Stability against breakup of K⁺ K⁺ π⁻ π⁻

Four point charges move in continuous three-dimensional space, with H = Σ pᵢ²/2mᵢ + Σᵢ<ⱼ qᵢqⱼ/rᵢⱼ and ħ = 1. Particles 1 to 4 are K⁺, K⁺, π⁻, π⁻, with charges +1, +1, −1, −1 and masses 4.672, 4.672, 1.321, 1.321 in muon masses, so that energies are in muonic hartree. Only Coulomb forces act, and nothing decays. E is the bottom of the spectrum, at zero total momentum, with identical particles symmetric in space. Labels such as 13 name groups of particles. Is there a bound state, and by how much?

All bounds are rounded outwards (lower ones down, upper ones up), with T and the required −V rounded up. Percentages come from the printed numbers and, except the first trial function's, are rounded down.

By the HVZ theorem the continuum starts at the lowest breakup into two fragments. A trial energy proves binding only against lower bounds on those. A fragment with no attraction counts as 0, and a pair with attraction −g/r and ν = 1/mᵢ + 1/mⱼ has −g²/(2ν). Triples are bounded below by a verified local energy (Barta) or by their pairs. Upper bounds come from Gaussians or from their own breakups. Rounded outwards:
13 (K⁺ π⁻), 14, 23, 24: g = 1, ν = 1/4.672 + 1/1.321, energy [−0.51492, −0.51491]
123 (K⁺ K⁺ π⁻), 124: [−0.55486, −0.55186], at least 7.1% below its pair 13
134 (K⁺ π⁻ π⁻), 234: [−0.54203, −0.53871], at least 4.6% below its pair 13

The breakups, up to symmetry, are:
fragments | their charges | energy
13 + 24 | 0, 0 | [−1.02984, −1.02982]
123 + 4 | +1, −1 | [−0.55486, −0.55186]
134 + 2 | −1, +1 | [−0.54203, −0.53871]
12 + 34 | +2, −2 | 0
The lowest is 13 + 24.

A first trial function is exp(−Σ aᵢⱼrᵢⱼ²), with a₁₃ = a₁₄ = a₂₃ = a₂₄ = 0.13 and the rest zero. Its kinetic energy is (3/2)Σaν ≈ (3/2)(4 × 0.13 × 0.9710) ≈ 0.757. Each ⟨1/r⟩ is √(8/(πΩ)), where Ω is the pair's resistance in a network of conductances aᵢⱼ: Ω₁₂ = 7.692, Ω₁₃ = Ω₁₄ = Ω₂₃ = Ω₂₄ = 5.769, Ω₃₄ = 7.692. The potential energy is 0.5754 − 4 × 0.6644 + 0.5754 ≈ −1.507. The total, about −0.750, is 27% short of −1.02984.

Sums of such Gaussians, symmetrized and with every aᵢⱼ locally optimized as a random search adds terms, under a growing cap on their widths, give in ball arithmetic the upper bounds U. Margins are relative, and rounded down.
Gaussians | U | margin below −1.02984 | seconds
1 | −0.951 | −7.66% | 0.06
3 | −1.039 | 0.889% | 0.2
8 | −1.072 | 4.09% | 0.5
20 | −1.07850 | 4.72% | 1.6
60 | −1.07952 | 4.82% | 4.2
200 | −1.07957 | 4.82% | 19

U first passes −1.02984 with three Gaussians. The system is bound, by at least 0.0497. A separate comparison with the clamped-nuclei curve of H₂ gives E ≥ −1.1743, so the binding energy is at most 0.145.

In the last trial state (⟨1/r⟩ is rounded so as to raise the energy, and ⟨r⟩ is uncertified):
pairs | qᵢqⱼ | ⟨1/r⟩ | ⟨r⟩ | ⟨r⟩ of the pair alone
12 | +1 | 0.51309 | 2.43 | –
13, 14, 23, 24 | −1 | 0.78778 | 2.00 | 1.46
34 | +1 | 0.47893 | 2.74 | –
Its potential energy is thus V ≤ −2.1591, and its kinetic energy is found to be T ≤ 0.61356/m₁ + 0.61356/m₂ + 0.53958/m₃ + 0.53958/m₄. For other masses the same state, best dilated, gives E ≤ −V²/(4T). That proves binding if it's below each breakup whose fragments don't have opposite charges, since a 1/r tail binds any that do. For example:
change | T | E ≤ | those breakups ≥ | verdict
m₁ × 0.8 | 1.1125 | −1.0475 | −1.0030 (13 + 24) | bound
m₁ × 1.25 | 1.0534 | −1.1063 | −1.0536 (13 + 24) | bound
m₃ × 0.8 | 1.1817 | −0.9862 | −0.9459 (13 + 24) | bound
m₃ × 1.25 | 0.99789 | −1.1678 | −1.1250 (13 + 24) | bound
m₁ and m₂ × 0.8 | 1.1453 | −1.0175 | −0.9761 (13 + 24) | bound
m₁ and m₂ × 1.25 | 1.0271 | −1.1346 | −1.0774 (13 + 24) | bound
m₃ and m₄ × 0.8 | 1.2839 | −0.9077 | −0.8619 (13 + 24) | bound
m₃ and m₄ × 1.25 | 0.91620 | −1.2720 | −1.2201 (13 + 24) | bound
At the original masses it's enough that −V ≥ 2.1089 > √(4 × 1.0796 × 1.02984). The repulsions add up to at most 0.9921 and can only raise thresholds, so they could all be 5.0% stronger.

Suppose that only one level of the trial state's symmetry lay below ρ = −1.02984, which isn't proved. With the state's variance of 0.00956 and ρ − U ≥ 0.0497, Temple's inequality would give E ≥ −1.0795701 − 0.00956/0.0497 ≥ −1.272, no better than −1.1743. A further calculation, which weights the residual by the inverse kinetic energy (Lehmann and Goerisch), would give −1.0796286. Without the hypothesis, this shows only that some level lies between that value and ρ.